Order of two Bloch levels at L in a hexagonal lattice with space group P6/mmm

A particle in the infinite continuum has H = −∇² + V, with

V = 0.4 C₁
C₁ = [cos x + cos y + cos(x − y)] cos z

The coordinates are the phases bᵢ·r of the cell's reciprocal basis, so ∇² = ∂x² + ∂x∂y + ∂y² + 0.5∂z², with energies in units of ħ²b₁²/2m. Reciprocal vectors G = (h, j, l) have integer entries, and |G|² = h² + hj + j² + 0.5l².

At Bloch vector k = (1/2, 0, 1/2), sector A is even under (x, y, z) → (x, x − y, z), and odd under (−x, −x + y, z) and (x, y, −z). Sector B is even under (−x, −x + y, z) and (x, x − y, z), and odd under (x, y, −z). Bound their lowest levels, E_A and E_B, and Δ = E_B − E_A.

Bounds are rounded outwards (lower ones down, upper ones up), and each term in a sum's upper bound is rounded up. Percentages and bounds on Δ come from the printed numbers.

Term by term, V ≥ v = −(0.4×3) = −1.2.

Sector A has symmetrized waves of kinetic energy 0.375, 1.375, 1.875, …, of which six are needed.

function | kinetic energy t | mean square
f₁ = sin(x/2) sin(z/2) | 0.375 | 1/4
f₂ = sin(x/2) sin(3z/2) | 1.375 | 1/4
f₃ = sin(3x/2 − y) sin(z/2) + sin(x/2 + y) sin(z/2) | 1.875 | 1/2
f₄ = sin(3x/2) sin(z/2) | 2.375 | 1/4
f₅ = sin(3x/2 − y) sin(3z/2) + sin(x/2 + y) sin(3z/2) | 2.875 | 1/2
f₆ = sin(3x/2) sin(3z/2) | 3.375 | 1/4

C₁f₁ = (1/4) f₁ − (1/4) f₂ − (1/4) f₃ − (1/4) f₄ + (1/4) f₅ + (1/4) f₆
Vf₁ = 0.1 f₁ − 0.1 f₂ − 0.1 f₃ − 0.1 f₄ + 0.1 f₅ + 0.1 f₆

So f₁ has energy θ = 0.375 + 0.1 = 0.475, and squared couplings (after normalization) w₂ = 0.1² = 0.01, w₃ = 0.1²×2 = 0.02, w₄ = 0.1² = 0.01, w₅ = 0.1²×2 = 0.02 and w₆ = 0.1² = 0.01. W = V − v is nonnegative with mean 1.3 in f₁, so Cauchy–Schwarz gives W ≥ |Wf₁⟩⟨Wf₁|/⟨f₁, Wf₁⟩ (Aronszajn). This rank-one term lifts the lowest level of −∇² + v from −0.825 to at least E, for any E between that and the next level, 0.175, at which Σ w/(t + v − E) ≤ 1.3²/(E + 0.825) − 1.3. At E = 0.14 the left side is 0.01/0.035 + 0.02/0.535 + 0.01/1.035 + 0.02/1.535 + 0.01/2.035 ≤ 0.286 + 0.038 + 0.010 + 0.014 + 0.005 = 0.353 and the right is at least 0.451, so E_A ≥ 0.14. V averages 0 in f₃, so f₁ + u f₃ has energy (0.475 − 0.4 u + 3.75 u²)/(1 + 2 u²), and u = 0.071 gives E_A ≤ 0.47.

Sector B starts at t = 0.375, 0.875, 1.375, …, of which eight are needed.

function | t | mean square
g₁ = cos(x/2) sin(z/2) | 0.375 | 1/4
g₂ = cos(x/2 − y) sin(z/2) | 0.875 | 1/4
g₃ = cos(x/2) sin(3z/2) | 1.375 | 1/4
g₄ = cos(3x/2 − y) sin(z/2) + cos(x/2 + y) sin(z/2) | 1.875 | 1/2
g₅ = cos(x/2 − y) sin(3z/2) | 1.875 | 1/4
g₆ = cos(3x/2) sin(z/2) | 2.375 | 1/4
g₇ = cos(3x/2 − y) sin(3z/2) + cos(x/2 + y) sin(3z/2) | 2.875 | 1/2
g₈ = cos(3x/2) sin(3z/2) | 3.375 | 1/4

C₁g₁ = −(1/4) g₁ − (1/2) g₂ + (1/4) g₃ − (1/4) g₄ + (1/2) g₅ − (1/4) g₆ + (1/4) g₇ + (1/4) g₈
Vg₁ = −0.1 g₁ − 0.2 g₂ + 0.1 g₃ − 0.1 g₄ + 0.2 g₅ − 0.1 g₆ + 0.1 g₇ + 0.1 g₈

Here θ = 0.375 − 0.1 = 0.275, and w₂ = 0.2² = 0.04, w₃ = 0.1² = 0.01, w₄ = 0.1²×2 = 0.02, w₅ = 0.2² = 0.04, w₆ = 0.1² = 0.01, w₇ = 0.1²×2 = 0.02 and w₈ = 0.1² = 0.01. Now W has mean 1.1, and E = −0.36 lies between −0.825 and −0.325. The sum is 0.04/0.035 + 0.01/0.535 + 0.06/1.035 + 0.01/1.535 + 0.02/2.035 + 0.01/2.535 ≤ 1.143 + 0.019 + 0.058 + 0.007 + 0.010 + 0.004 = 1.241, against 1.1²/0.465 − 1.1 ≥ 1.502, so E_B ≥ −0.36. V averages 0 in g₂, so g₁ + u g₂ has energy (0.275 − 0.4 u + 0.875 u²)/(1 + u²), and u = 0.3 gives E_B ≤ 0.22.

So far −0.83 ≤ Δ ≤ 0.08, which leaves the order open. Now let P project on a sector's n functions of least kinetic energy, listed above or not. Ritz's upper bound ignores the rest. Schur's lower bound keeps the couplings to them, but lowers V to −1.2 among them. Aronszajn's lowers W = V + 1.2 ≥ 0 to WP(PWP)⁻¹PW, and also bounds the second level, which Temple's inequality needs.

sector | n | Ritz (upper) | Schur | Aronszajn | Temple | (upper − best lower)/splitting | time
A | 1 | 0.48 | 0.13 | 0.14 | no bound | 108% | 4 ms
A | 3 | 0.453 | 0.415 | 0.417 | 0.387 | 11% | 4 ms
A | 8 | 0.43377 | 0.43320 | 0.43322 | 0.43139 | 0.17% | 4 ms
A | 18 | 0.433366 | 0.433323 | 0.433323 | 0.433061 | 0.014% | 4 ms
A | 43 | 0.43332930 | 0.43332924 | 0.43332924 | 0.43332863 | 1.9×10⁻⁵% | 7 ms
B | 1 | 0.28 | −0.40 | −0.36 | no bound | 204% | 4 ms
B | 3 | 0.20 | 0.04 | 0.06 | −0.12 | 45% | 4 ms
B | 7 | 0.129 | 0.114 | 0.115 | 0.086 | 4.5% | 4 ms
B | 16 | 0.11925 | 0.11883 | 0.11885 | 0.11638 | 0.13% | 5 ms
B | 36 | 0.1189054 | 0.1189035 | 0.1189036 | 0.1188811 | 0.00057% | 7 ms

Hence −0.31442570 ≤ Δ ≤ −0.31442384, and B is lower. Among all the levels at this k (uncertified), E_A is band 4 and E_B is band 1.

First-order perturbation theory gives Δ = −0.2. Second order gives 0.475 − 0.01/1 − 0.02/1.5 − 0.01/2 − 0.02/2.5 − 0.01/3 ≈ 0.43533 for A, which is provably too high, by about 0.64% of |Δ|. For B it gives 0.275 − 0.04/0.5 − 0.01/1 − 0.06/1.5 − 0.01/2 − 0.02/2.5 − 0.01/3 ≈ 0.12867, which is provably too high, by about 3.1% of |Δ|.

Against E_A ≈ 0.433329, at n = 8 the Ritz value, 0.433769, is 0.000440 too high and the Schur bound, 0.433208, is 0.000121 too low. The omitted part of the state has mean kinetic energy 5.3 and mean potential −0.2 (uncertified), where the bound assumes −1.2. Giving every omitted function the least of their kinetic energies, 4.375, makes the Schur bound 0.432997, which multiplies its error by 2.7.